A spin-1 Coulomb problem with Rashba coupling

In effective atomic units, H = ½p² + ½(S_xp_y − S_yp_x) − 1/r, with spin-1 matrices S. Enclose E, the second level with J_z = L_z + S_z = 0, in the 2D continuum.

Bounds are rounded outwards (lower ones down, upper ones up), and each ε up to which W ≥ 0 is proved is rounded down. Gaps and percentages come from the printed numbers.

Without the attraction, H₀ has the lowest band ½p² − √((½p_y)² + (½p_x)²). Its minimum is at |p| = 0.5, where the energy is E₀ = −0.5²/2 = −0.125.

Giving 0.285p² to the attraction puts its second level in this sector, n = 3/2, at −(2/9)/0.57. Then the band of H₀ − 0.285p² starts at −0.5²/0.86 = −25/86. Together, E ≥ −0.6806.

To prove E ≥ ε, show that H − ε has at most one negative eigenvalue. For a share t of the kinetic energy, write H − ε = [t(p² + λ²)/2 − 1/r] + W. The bracket is diagonal in the Sturmians, which are Coulomb functions with the common exponent λ and ⟨1/r⟩ = 1. Its entries are tλn − 1, with n = radial nodes + |m| + ½, so only the first few are negative. If W ≥ 0, then W ≥ WP(PWP)⁻¹PW for any projector P (Aronszajn), and with P on a few Sturmians that leaves a finite matrix.

Now P takes all Sturmians with n ≤ N. The upper bound is Rayleigh–Ritz's in the same shells, with its own λ, and both are checked in interval arithmetic.
N | functions | λ | t | lower | upper | gap/binding | seconds, given λ
3/2 | 4 | 1 | 0.5 | −0.501 | −0.22 | 0.98 | 0.008
5/2 | 7 | 1 | 0.43 | −0.435 | −0.382 | 0.19 | 0.008
9/2 | 13 | 1 | 0.4 | −0.41096 | −0.4092 | 0.0062 | 0.007
13/2 | 19 | 1 | 0.4 | −0.410303 | −0.410267 | 1.3e-4 | 0.008
19/2 | 28 | 1 | 0.4 | −0.410290693 | −0.410290624 | 2.4e-7 | 0.008
The binding energy obeys 0.285290624 ≤ E₀ − E ≤ 0.285290693, and relative gaps use its lower end. The earlier lower bound falls short of the best upper one by 95% (shared kinetic energy).

At N = 13/2 and λ = 1, a small t leaves more Sturmians with tλn < 1, and a large t makes W ≥ 0 fail sooner:
t | 1/(tλ) | W ≥ 0 is proved up to ε = | lower
0.04 | 25.0 | −0.1503 | none found
0.1 | 10.0 | −0.1889 | none found
0.2 | 5.00 | −0.2563 | −0.41045
0.4 | 2.50 | −0.4084 | −0.410303
0.69 | 1.45 | −0.7483 | −0.749

The best Ritz function's moments (uncertified) are ⟨1/r⟩ ≈ 0.496, ⟨r⟩ ≈ 2.90 and ⟨S_xp_y − S_yp_x⟩ ≈ −0.650. The weights of abs(m) = 0 and 1 are 0.6501 and 0.3499.

Other levels, bounded the same way:
sector | level | lower | upper | level − E ≥ | ≤
J_z = 1 | 1 | −2.12773 | −2.12772 | −1.71744 | −1.71742
J_z = 2 | 1 | −0.44484 | −0.44483 | −0.03455 | −0.03453
J_z = 0 | 1 | −2.23991 | −2.23990 | −1.82962 | −1.82960

Varying a factor on the coupling:
factor | E₀ | binding at least | at most
0.3 | −0.01125 | 0.23227 | 0.23229
0.7 | −0.06125 | 0.26193 | 0.26194
1 | −0.125 | 0.28529 | 0.28530
1.4 | −0.245 | 0.31321 | 0.31323